Free energy of a three-state model with exclusions on the square lattice

Each site of the infinite square lattice is in one of the states a, b, c. Nearest neighbours may not form the pairs bc or cc, in either order. The states have activities (1, 2, 1). Bound κ = lim Z^(1/N), where Z sums these weights on a rectangle of N sites with free boundaries. The free energy per site is −kT ln κ.

Bounds are rounded outwards (lower ones down, upper ones up). Gaps and percentages come from the printed numbers.

Let λₙ and μₙ be the growth factors of Z per row on an open strip and on a cylinder, with rows of n sites. Building Z column by column instead uses a matrix S that is symmetric, because the weights are mirror symmetric. Rayleigh's principle for S, with half of a strip as trial vector, gives κ^(n−m) ≥ λₙ/λₘ for odd m < n, and tr Sⁿ gives κⁿ ≤ μₙ for even n (Calkin–Wilf).

Each growth factor is the top eigenvalue of a transfer matrix T. Rows equivalent under spatial symmetry form one class. Entry (i, j) sums the weights of all rows of class j that can follow one of class i. Rows that are forbidden, or that nothing can follow, are left out.

Strip of 1, on a, b, c: T = [1 2 1; 1 2 0; 1 0 0] has the characteristic factor x³ − 3x² − x + 2, so λ₁ ≈ 3.1149.
Strip of 2, on aa, ab, ac, bb: T = [1 4 2 4; 1 4 1 4; 1 2 1 0; 1 4 0 4] has the characteristic factor x³ − 10x² + 5x + 18, so λ₂ ≈ 9.2490. Closing it changes nothing, so μ₂ = λ₂.
Strip of 3, on aaa, aab, aac, aba, abb, aca, bab, bac, bbb, cac: T = [1 4 2 2 8 1 4 4 8 1; 1 4 1 2 8 1 4 2 8 0; 1 2 1 2 4 1 0 0 0 0; 1 4 2 2 8 0 4 4 8 1; 1 4 1 2 8 0 4 2 8 0; 1 4 2 0 0 0 4 4 0 1; 1 4 0 2 8 1 4 0 8 0; 1 2 0 2 4 1 0 0 0 0; 1 4 0 2 8 0 4 0 8 0; 1 0 0 2 0 1 0 0 0 0] maps (50, 48, 17, 49, 47, 19, 46, 16, 46, 6) to (1391, 1336, 468, 1372, 1317, 530, 1287, 451, 1268, 167), so 468/17 ≤ λ₃ ≤ 451/16. Numerically, λ₃ ≈ 27.851.
Cylinder of 3, on aaa, aab, aac, abb, bbb: T = [1 6 3 12 8; 1 6 2 12 8; 1 4 2 4 0; 1 6 1 12 8; 1 6 0 12 8] has the characteristic factor x³ − 29x² + 39x + 162, so μ₃ ≈ 27.358.
Strip of 4, on aaaa, aaab, aaac, aaba, aabb, aaca, abab, abac, abba, abbb, acab, acac, baab, baac, babb, bbac, bbbb, caac: T = [1 4 2 4 8 2 8 4 4 16 4 2 4 4 16 8 16 1; 1 4 1 4 8 2 8 2 4 16 4 1 4 2 16 4 16 0; 1 2 1 4 4 2 4 2 4 8 2 1 0 0 0 0 0 0; 1 4 2 4 8 1 8 4 4 16 2 1 4 4 16 8 16 1; 1 4 1 4 8 1 8 2 4 16 2 0 4 2 16 4 16 0; 1 4 2 2 4 1 4 2 0 0 2 1 4 4 8 4 0 1; 1 4 1 4 8 1 8 2 4 16 2 1 4 2 16 4 16 0; 1 2 1 4 4 1 4 2 4 8 2 1 0 0 0 0 0 0; 1 4 2 4 8 0 8 4 4 16 0 0 4 4 16 8 16 1; 1 4 1 4 8 0 8 2 4 16 0 0 4 2 16 4 16 0; 1 4 1 2 4 1 4 2 0 0 2 1 4 2 8 4 0 0; 1 2 1 2 0 1 4 2 0 0 2 1 0 0 0 0 0 0; 1 4 0 4 8 2 8 0 4 16 4 0 4 0 16 0 16 0; 1 2 0 4 4 2 4 0 4 8 2 0 0 0 0 0 0 0; 1 4 0 4 8 1 8 0 4 16 2 0 4 0 16 0 16 0; 1 2 0 4 4 1 4 0 4 8 2 0 0 0 0 0 0 0; 1 4 0 4 8 0 8 0 4 16 0 0 4 0 16 0 16 0; 1 0 0 4 0 2 0 0 4 0 0 0 0 0 0 0 0 0] maps (53, 51, 18, 52, 50, 19, 50, 18, 51, 50, 19, 7, 49, 17, 48, 17, 48, 6) to (4447, 4278, 1504, 4383, 4214, 1619, 4221, 1485, 4319, 4157, 1561, 577, 4115, 1443, 4058, 1424, 4001, 503), so 1561/19 ≤ λ₄ ≤ 1619/19. Numerically, λ₄ ≈ 83.910.
Cylinder of 4, on aaaa, aaab, aaac, aabb, abab, abac, abbb, acac, bbbb: T = [1 8 4 16 8 8 32 2 16; 1 8 3 16 8 6 32 1 16; 1 6 3 8 4 4 8 1 0; 1 8 2 16 8 4 32 0 16; 1 8 2 16 8 4 32 1 16; 1 6 2 8 4 4 8 1 0; 1 8 1 16 8 2 32 0 16; 1 4 2 0 4 4 0 1 0; 1 8 0 16 8 0 32 0 16] maps (38, 37, 13, 37, 37, 13, 36, 5, 36) to (3116, 3072, 1088, 3028, 3033, 1075, 2989, 417, 2950), so 3028/37 ≤ μ₄ ≤ 1088/13. Numerically, μ₄ ≈ 82.470.

Each eigenvalue lies between a Rayleigh quotient and the largest ratio (Tv)ᵢ/vᵢ of a positive vector (Collatz–Wielandt), and what follows uses those enclosures unrounded, or the exact values. The table takes the best m, and gives the least gap so far in ln κ over the estimated entropy, Δ ≈ 0.652 per site.
n | m | κ ≥ | κ ≤ | gap/Δ | time
2 | 1 | 2.9692 | 3.0413 | 3.7% | <0.01 s
3 | 1 | 2.9901 | – | 2.6% | <0.01 s
4 | 3 | 3.01285 | 3.01352 | 0.034% | <0.01 s
5 | 3 | 3.01307 | – | 0.023% | <0.01 s
6 | 5 | 3.0133440 | 3.0133529 | 0.00045% | 0.01 s
7 | 5 | 3.0133473 | – | 0.00029% | <0.01 s
8 | 7 | 3.01335127 | 3.01335142 | 7.6×10⁻⁶% | 0.08 s
9 | 7 | 3.013351330 | – | 4.6×10⁻⁶% | 0.07 s
10 | 9 | 3.0133513939 | 3.0133513961 | 1.1×10⁻⁷% | 1 s

Parity matters here: μ₃^(1/3) = 3.01320 is below κ. In ln κ, the row n = 4 lies 0.026% of Δ below the best lower bound and 0.0086% above the best upper one, whereas the naive λ₄^(1/4) = 3.027 lies 0.69% above the upper.

Altogether 1.10305287926 ≤ ln κ ≤ 1.10305288000. Averaging each interaction independently, like Pauling, gives κ ≈ 4 × (11/16)² = 1.8906, whose logarithm lies 71% of Δ below the lower bound.